Ternary alloy on the chain: how to share the energy among clusters

The infinite chain has a site at every integer x, and R is the distance between two sites. Each site holds an atom X, Y or Z. An X or Y has the energy −μ, and a pair of them has V, labelled by its symmetry class and species. Z has no energy.

class | R² | example | pairs per site
1 | 1 | 0 to 1 | 1

Bound the ground-state energy per site, E₀, for (V₁_XX, V₁_YY, V₁_XY, μ_X, μ_Y) = (5, 2, 1, 3, 2), (8, 5, 5, 1, 1) and (8, 8, −1, 4, 5).

With θ and P the fractions of sites and of ordered pairs that hold those species, the energy per site is E = V₁_XX P₁_XX + V₁_YY P₁_YY + 2V₁_XY P₁_XY − μ_X θ_X − μ_Y θ_Y. If a cluster's energy ε averages to E over its symmetry images, then E₀ ≥ min ε. Equal shares divide each coefficient by the number of such terms in the cluster. Optimized shares, from a linear program, move weight between terms that are congruent under the lattice's symmetries. Consistent marginals also allow differences of congruent products that are not in H, which average to zero too. Every bound is checked exactly on all states. The clusters need not be nested, and a site's letter also stands for its value.

sites | cluster | terms in θ_X, θ_Y, P₁_XX, P₁_YY, P₁_XY | states up to symmetry
2 | a at 0, b at 1 | 2, 2, 1, 1, 2 | 6
3 | a at 0, b at 1, c at 2 | 3, 3, 2, 2, 4 | 18
4 | a at −1, b at 0, c at 1, d at 2 | 4, 4, 3, 3, 6 | 45
5 | a at −1, b at 0, c at 1, d at 2, e at 3 | 5, 5, 4, 4, 8 | 135

The 2-site cluster can be checked by hand. The table below lists its states up to symmetry, with their sums of the terms in θ_X, θ_Y, P₁_XX, P₁_YY, P₁_XY, and their energies.
For (5, 2, 1, 3, 2), equal shares for (θ_X, θ_Y, P₁_XX, P₁_YY, P₁_XY) are (−3/2, −1, 5, 2, 1), which gives ε₁ ≥ −3/2.
For (8, 5, 5, 1, 1), equal shares are (−1/2, −1/2, 8, 5, 5), which gives ε₂ ≥ −1/2.
For (8, 8, −1, 4, 5), equal shares are (−2, −5/2, 8, 8, −1), which gives ε₃ ≥ −11/2.

ab | sums of its terms | 2ε₁ | 2ε₂ | 2ε₃
ZZ | 0, 0, 0, 0, 0 | 0 | 0 | 0
ZX | 1, 0, 0, 0, 0 | −3 | −1 | −4
ZY | 0, 1, 0, 0, 0 | −2 | −1 | −5
XX | 2, 0, 1, 0, 0 | 4 | 14 | 8
XY | 1, 1, 0, 0, 1 | −3 | 8 | −11
YY | 0, 2, 0, 1, 0 | 0 | 8 | 6

For (5, 2, 1, 3, 2), take species X where x ≡ 0 mod 2; otherwise species Z (2-site cell). Its moments (θ_X, θ_Y, P₁_XX, P₁_YY, P₁_XY) are (1/2, 0, 0, 0, 0), so E₀ ≤ −3/2. The table gives a lowest state of each cluster under equal shares, and its lower bounds. Gaps, in brackets, are relative to the ordering energy (a uniformly random configuration’s energy minus this one’s), −2/3 + 3/2 = 5/6. Consistent marginals gain nothing over optimized shares on these clusters. An entry “same” repeats the bound to its left.

sites | lowest state | equal | optimized
2 | ZX | −3/2 | same
3 | XZX | −2 (60%) | −3/2
4 | XZXY | −5/3 (20%) | −3/2
5 | XZXZX | −9/5 (36%) | −3/2

So E₀ = −3/2. On 3 sites equal shares pick XZX, which, averaged over the cluster's symmetries, gives ⟨bˣ⟩ = 0 but ⟨aˣ⟩ = 1 (aˣ is 1 if a holds X, and otherwise 0), although these are congruent.

For (8, 5, 5, 1, 1), take the structure found for (5, 2, 1, 3, 2). Its moments are (1/2, 0, 0, 0, 0), so E₀ ≤ −1/2. Gaps, in brackets, are relative to the ordering energy, 17/9 + 1/2 = 43/18. Consistent marginals gain nothing over optimized shares on these clusters.

sites | lowest state | equal | optimized
2 | ZX | −1/2 | same
3 | XZX | −2/3 (7.0%) | −1/2
4 | ZXZX | −1/2 | same
5 | XZXZX | −3/5 (4.2%) | −1/2

So E₀ = −1/2.

For (8, 8, −1, 4, 5), take species Y where x ≡ 0 mod 2; otherwise species X (2-site cell). Its moments are (1/2, 1/2, 0, 0, 1/2), so E₀ ≤ −11/2. Gaps, in brackets, are relative to the ordering energy, −13/9 + 11/2 = 73/18. Consistent marginals gain nothing over optimized shares on these clusters.

sites | lowest state | equal | optimized
2 | XY | −11/2 | same
3 | YXY | −17/3 (4.1%) | −11/2
4 | XYXY | −11/2 | same
5 | YXYXY | −28/5 (2.5%) | −11/2

So E₀ = −11/2. On 3 sites equal shares pick YXY, which gives ⟨aˣbʸ⟩ = 0 but ⟨aʸbˣ⟩ = 1.

The linear programs for the two largest clusters took 0.06 s on 4 sites and 0.08 s on 5 sites.